Local energies for the spin-1/2 XXZ model on a graph of eight sites and 13 bonds

The bonds ⟨ij⟩ are 1–2, 2–3, 2–4, 2–5, 3–4, 3–5, 3–6, 4–5, 4–7, 4–8, 5–7, 5–8, 7–8. H = Σ J [Δ SᵢᶻSⱼᶻ − SᵢˣSⱼˣ − SᵢʸSⱼʸ], in the sector whose total Sᶻ is N below its maximum. Enclose the lowest eigenvalue E₀ for
  (a) N = 2; J = 4; Δ = 0
  (b) N = 2; J = 4; Δ = −1/2

Bounds are rounded outwards (lower ones down, upper ones up). Percentages come from the rounded numbers as printed.

(a) No off-diagonal element is positive, so by Perron–Frobenius some ground state is nonnegative and has every symmetry. Up to the site permutations (4 5), (7 8) and (1 6)(2 3), the amplitudes (with their weights) are ψ₁ on ↓↓↑↑↑↑↑↑ (2), ψ₂ on ↓↑↓↑↑↑↑↑ (2), ψ₃ on ↓↑↑↓↑↑↑↑ (4), ψ₄ on ↓↑↑↑↑↓↑↑ (1), ψ₅ on ↓↑↑↑↑↑↓↑ (4), ψ₆ on ↑↓↓↑↑↑↑↑ (1), ψ₇ on ↑↓↑↓↑↑↑↑ (4), ψ₈ on ↑↓↑↑↑↑↓↑ (4), ψ₉ on ↑↑↑↓↓↑↑↑ (1), ψ₁₀ on ↑↑↑↓↑↑↓↑ (4), ψ₁₁ on ↑↑↑↑↑↑↓↓ (1). The weight w counts the configurations that share an amplitude. H is symmetric for the squared norm Σ wψ², and ⟨H⟩ = Σ wψ(Hψ)/Σ wψ². On the amplitudes, H acts as
  (Hψ)₁ = −2ψ₂ − 4ψ₃
  (Hψ)₂ = −2ψ₁ − 4ψ₃ − 2ψ₄ − 2ψ₆
  (Hψ)₃ = −2ψ₁ − 2ψ₂ − 2ψ₃ − 4ψ₅ − 2ψ₇
  (Hψ)₄ = −4ψ₂
  (Hψ)₅ = −4ψ₃ − 2ψ₅ − 2ψ₈
  (Hψ)₆ = −4ψ₂ − 8ψ₇
  (Hψ)₇ = −2ψ₃ − 2ψ₆ − 4ψ₇ − 4ψ₈ − 2ψ₉
  (Hψ)₈ = −2ψ₅ − 4ψ₇ − 4ψ₈ − 4ψ₁₀
  (Hψ)₉ = −8ψ₇ − 8ψ₁₀
  (Hψ)₁₀ = −4ψ₈ − 2ψ₉ − 4ψ₁₀ − 2ψ₁₁
  (Hψ)₁₁ = −8ψ₁₀
The row sums are −6, −10, −12, −4, −8, −12, −14, −14, −16, −12, −8, so E₀ ≥ −16 (Gershgorin).

For any positive ψ, the lowest level is a weighted average of the entry-by-entry ratios Hψ/ψ, as the overlap of ψ with that nonnegative ground state shows. So the least ratio is a lower bound (Barta), while ⟨H⟩ is an upper bound. ψ = (1, 2, 2, 1, 2, 3, 4, 4, 5, 4, 3) gives Hψ = (−12, −18, −26, −8, −20, −40, −52, −52, −64, −48, −32), with ratios of about −12, −9, −13, −8, −10, −13.33, −13, −13, −12.8, −12, −10.67. The least gives E₀ ≥ −40/3 ≥ −13.3334, and ⟨H⟩ = (−24 − 72 − 208 − 8 − 160 − 120 − 832 − 832 − 320 − 768 − 96)/(2 + 8 + 16 + 1 + 16 + 9 + 64 + 64 + 25 + 64 + 9) = −1720/139 ≤ −12.3741.

ψ = (4, 6, 8, 2, 6, 13, 17, 16, 20, 14, 9) gives Hψ = (−44, −70, −94, −24, −76, −160, −214, −200, −248, −178, −112), with ratios of about −11, −11.67, −11.75, −12, −12.67, −12.31, −12.59, −12.5, −12.4, −12.71, −12.44. The least gives E₀ ≥ −89/7 ≥ −12.7143, and ⟨H⟩ = (−352 − 840 − 3008 − 48 − 1824 − 2080 − 14552 − 12800 − 4960 − 9968 − 1008)/(32 + 72 + 256 + 4 + 144 + 169 + 1156 + 1024 + 400 + 784 + 81) ≤ −12.4793.

Hence −12.7143 ≤ E₀ ≤ −12.4793, a gap of 1.9% of the trial energy's depth below the best unsymmetrized configuration (at 0). Numerically (uncertified) E₀ ≈ −12.4927, so the lower bound has 94% of the slack.

(b) Now
  (Hψ)₁ = −(7/2)ψ₁ − 2ψ₂ − 4ψ₃
  (Hψ)₂ = −2ψ₁ − (3/2)ψ₂ − 4ψ₃ − 2ψ₄ − 2ψ₆
  (Hψ)₃ = −2ψ₁ − 2ψ₂ − (5/2)ψ₃ − 4ψ₅ − 2ψ₇
  (Hψ)₄ = −4ψ₂ − (9/2)ψ₄
  (Hψ)₅ = −4ψ₃ − (9/2)ψ₅ − 2ψ₈
  (Hψ)₆ = −4ψ₂ − (1/2)ψ₆ − 8ψ₇
  (Hψ)₇ = −2ψ₃ − 2ψ₆ − (7/2)ψ₇ − 4ψ₈ − 2ψ₉
  (Hψ)₈ = −2ψ₅ − 4ψ₇ − (7/2)ψ₈ − 4ψ₁₀
  (Hψ)₉ = −8ψ₇ + (3/2)ψ₉ − 8ψ₁₀
  (Hψ)₁₀ = −4ψ₈ − 2ψ₉ − (9/2)ψ₁₀ − 2ψ₁₁
  (Hψ)₁₁ = −8ψ₁₀ − (5/2)ψ₁₁
The row sums are −19/2, −23/2, −25/2, −17/2, −21/2, −25/2, −27/2, −27/2, −29/2, −25/2, −21/2, so E₀ ≥ −29/2.

ψ = (2, 3, 3, 2, 3, 5, 5, 5, 6, 5, 4) gives Hψ = (−25, −69/2, −79/2, −21, −71/2, −109/2, −131/2, −127/2, −71, −125/2, −50), with ratios of about −12.5, −11.5, −13.17, −10.5, −11.83, −10.9, −13.1, −12.7, −11.83, −12.5, −12.5. The least gives E₀ ≥ −79/6 ≥ −13.1667, and ⟨H⟩ = (−100 − 207 − 474 − 42 − 426 − 545/2 − 1310 − 1270 − 426 − 1250 − 200)/(8 + 18 + 36 + 4 + 36 + 25 + 100 + 100 + 36 + 100 + 16) ≤ −12.4791.

ψ = (7, 9, 11, 5, 10, 15, 18, 18, 20, 17, 14) gives Hψ = (−173/2, −223/2, −271/2, −117/2, −125, −375/2, −227, −223, −250, −433/2, −171), with ratios of about −12.36, −12.39, −12.32, −11.7, −12.5, −12.5, −12.61, −12.39, −12.5, −12.74, −12.21. The least gives E₀ ≥ −433/34 ≥ −12.7353, and ⟨H⟩ = (−1211 − 2007 − 5962 − 585/2 − 5000 − 5625/2 − 16344 − 16056 − 5000 − 14722 − 2394)/(98 + 162 + 484 + 25 + 400 + 225 + 1296 + 1296 + 400 + 1156 + 196) = −3779/302 ≤ −12.5132.

Hence −12.7353 ≤ E₀ ≤ −12.5132, a gap of 2.8% of the trial energy's depth below the best unsymmetrized configuration (at −9/2). Numerically E₀ ≈ −12.5166, so the lower bound has 98% of the slack.